The three lowest ¹S° levels of Fe²²⁺, by Lehmann's method

Fe²²⁺ has four electrons around a clamped point nucleus of charge Z = 26. In the continuum, H = Σᵢ(pᵢ²/2 − 26/rᵢ) + Σᵢ<ⱼ 1/rᵢⱼ hartree. The sector ¹S° has spin 0, L = 0 and odd parity, with multiplets at E₁ ≤ E₂ ≤ …. Enclose E₁, E₂ and E₃.

Bounds and ranges are rounded outwards (lower ends down, upper ends up), with c and η rounded up. Gaps and the last table's ranges come from the printed numbers.

For a large nuclear charge Z, first-order perturbation theory gives:
order as Z → ∞ | configuration | energy | at Z = 26
1 | 1s2p²3p | −(29/36)Z² + 0.9409Z | −520.09
2 | 1s2p²4p | −(25/32)Z² + 0.8311Z | −506.52
3 | 1s2p²5p | −(77/100)Z² + 0.7753Z | −500.36
4 | 1s2p²6p | −(55/72)Z² + 0.7435Z | −497.06

Lehmann's method needs a proved count of the ¹S° levels below some ρ. Bazley's inequality 1/r₁₂ ≥ P(P r₁₂ P)⁻¹P gives solvable Hamiltonians below H, where P projects on pairs from a set of hydrogenic and compact Slater-type orbitals. All omitted orbitals of each l are lowered to the first of them (marked ≥) and feel no repulsion, so the lowest state that uses one is infinitely degenerate, and caps every bound.
orbitals | states | cap (core + omitted orbitals) | E₁ ≥ | E₂ ≥ | E₃ ≥ | E₄ ≥
no repulsion | – | – | −544.556 | −528.125 | −520.52 | −516.389
1s, 2p–6p | 40 | ²Pᵉ + ≥7p at −499.375 | −523.722 | −509.861 | −503.567 | −500.202
1s, 2p–6p + 5 compact | 595 | ²Pᵉ + ≥7p at −497.497 | −521.493 | −507.759 | −501.555 | −498.266
1s, 2p–7p + 9 compact | 2598 | ²Pᵉ + ≥8p at −495.723 | −521.250 | −507.538 | −501.326 | −498.003
1s, 2p–7p + 25 compact | 40364 | ²Pᵉ + ≥8p at −495.560 | −521.008 | −507.344 | −501.126 | −497.791

From above, 500 Gaussians exp(−Σ aᵢⱼ rᵢ·rⱼ) times u·(v × w), with u, v and w linear in the rᵢ, projected on ¹S°, give E₁ ≤ −520.8616, E₂ ≤ −507.1859 and E₃ ≤ −500.972. E₁ and E₂ are at least 13 apart; E₂ and E₃ are at least 6.0 apart; E₃ and E₄ are at least 3.1 apart. So exactly three levels lie below ρ = −497.791.

If (H − x)(H − ρ)/(H + c) is negative on a j-dimensional trial space, with H + c > 0, at least j levels lie between x and ρ. For normalized Ritz vectors ψᵢ with values Uᵢ, the inverse is needed only on Rᵢ = (H − Uᵢ)ψᵢ, and only from above (Goerisch). Split H into kinetic and potential energy, T + V. In this sector H ≥ −521.008, so a dilation gives 0.83T + V ≥ −521.008/0.83. Hence H + c ≥ 0.17(T + 40) for c = 635 ≥ 0.17 × 40 + 521.008/0.83. Heat kernels then give a matrix η ≥ ⟨Rᵢ,(T + 40)⁻¹Rⱼ⟩. As (ρ + c)/0.17 ≤ 808, level i loses about 808ηᵢᵢ/(ρ − Uᵢ) while that is well below the spacings. Otherwise a higher vector's loss can drag down the levels beneath it. The proved bounds solve the whole 3×3 problem, in ball arithmetic.
25 Gaussians (4.9 s):
  U₁ = −519.119, ‖R₁‖² = 62200, η₁₁ = 1.23, proved E₁ ≥ −622
  U₂ = −505.257, ‖R₂‖² = 63700, η₂₂ = 1.41, proved E₂ ≥ −575.2
  U₃ = −498.816, ‖R₃‖² = 65600, η₃₃ = 1.61, proved E₃ ≥ −552.2
70 Gaussians (23 s):
  U₁ = −520.737, ‖R₁‖² = 20500, η₁₁ = 0.0958, proved E₁ ≥ −524.79
  U₂ = −507.048, ‖R₂‖² = 20800, η₂₂ = 0.105, proved E₂ ≥ −523.8
  U₃ = −500.831, ‖R₃‖² = 20600, η₃₃ = 0.109, proved E₃ ≥ −515.5
200 Gaussians (160 s):
  U₁ = −520.854, ‖R₁‖² = 6490, loss ≈ 808 × 0.00698/23.1 = 0.24, proved E₁ ≥ −521.099
  U₂ = −507.177, ‖R₂‖² = 6720, loss ≈ 808 × 0.00803/9.39 = 0.69, proved E₂ ≥ −507.872
  U₃ = −500.963, ‖R₃‖² = 6760, loss ≈ 808 × 0.00863/3.17 = 2.2, proved E₃ ≥ −503.12
500 Gaussians (1000 s):
  U₁ = −520.8616, ‖R₁‖² = 1900, loss ≈ 808 × 5.59×10⁻⁴/23.1 = 0.020, proved E₁ ≥ −520.8812
  U₂ = −507.1859, ‖R₂‖² = 1950, loss ≈ 808 × 6.55×10⁻⁴/9.39 = 0.056, proved E₂ ≥ −507.2423
  U₃ = −500.972, ‖R₃‖² = 1980, loss ≈ 808 × 8.18×10⁻⁴/3.18 = 0.21, proved E₃ ≥ −501.180

Lower bounds with 500 Gaussians, and gaps relative to binding energies of about 30.7, 17.0 and 10.8:
method | E₁ | E₂ | E₃
comparison Hamiltonian | −521.008 (0.48%) | −507.344 (0.93%) | −501.126 (1.4%)
Lehmann without the weight 1/(H + c) | −1125 (2000%) | −715 (1200%) | −604 (954%)
one vector, ρ = the next comparison level | −520.8925 (0.10%) | −507.2709 (0.50%) | −501.180 (1.9%)
one vector, ρ = the bound just proved for the level above | −520.8924 (0.10%) | −507.2716 (0.50%) | −501.180 (1.9%)
all three vectors together | −520.8812 (0.064%) | −507.2423 (0.33%) | −501.180 (1.9%)
For E₁, moving ρ from −507.344 to −497.791 by including the higher vectors narrows the gap by a factor of 1.6.

Only a core of unnatural parity couples with a free electron to S°. The ¹S° continuum starts at the lowest ²Pᵉ level of Fe²³⁺, which a separate calculation puts in [−490.139, −490.138]. The best enclosures follow, with each binding energy also written as 264.5/ν². The last two columns are the trial states', and uncertified.
i | Eᵢ | Eᵢ − E₁ | binding | ν | ⟨Σrᵢ⟩ | repulsion
1 | [−520.8812, −520.8616] | 0 | [30.722, 30.744] | [2.9331, 2.9342] | 0.987 | 22.92
2 | [−507.2423, −507.1859] | [13.619, 13.696] | [17.046, 17.105] | [3.9323, 3.9392] | 1.44 | 20.27
3 | [−501.126, −500.972] | [19.73, 19.91] | [10.83, 10.99] | [4.905, 4.942] | 2.01 | 18.94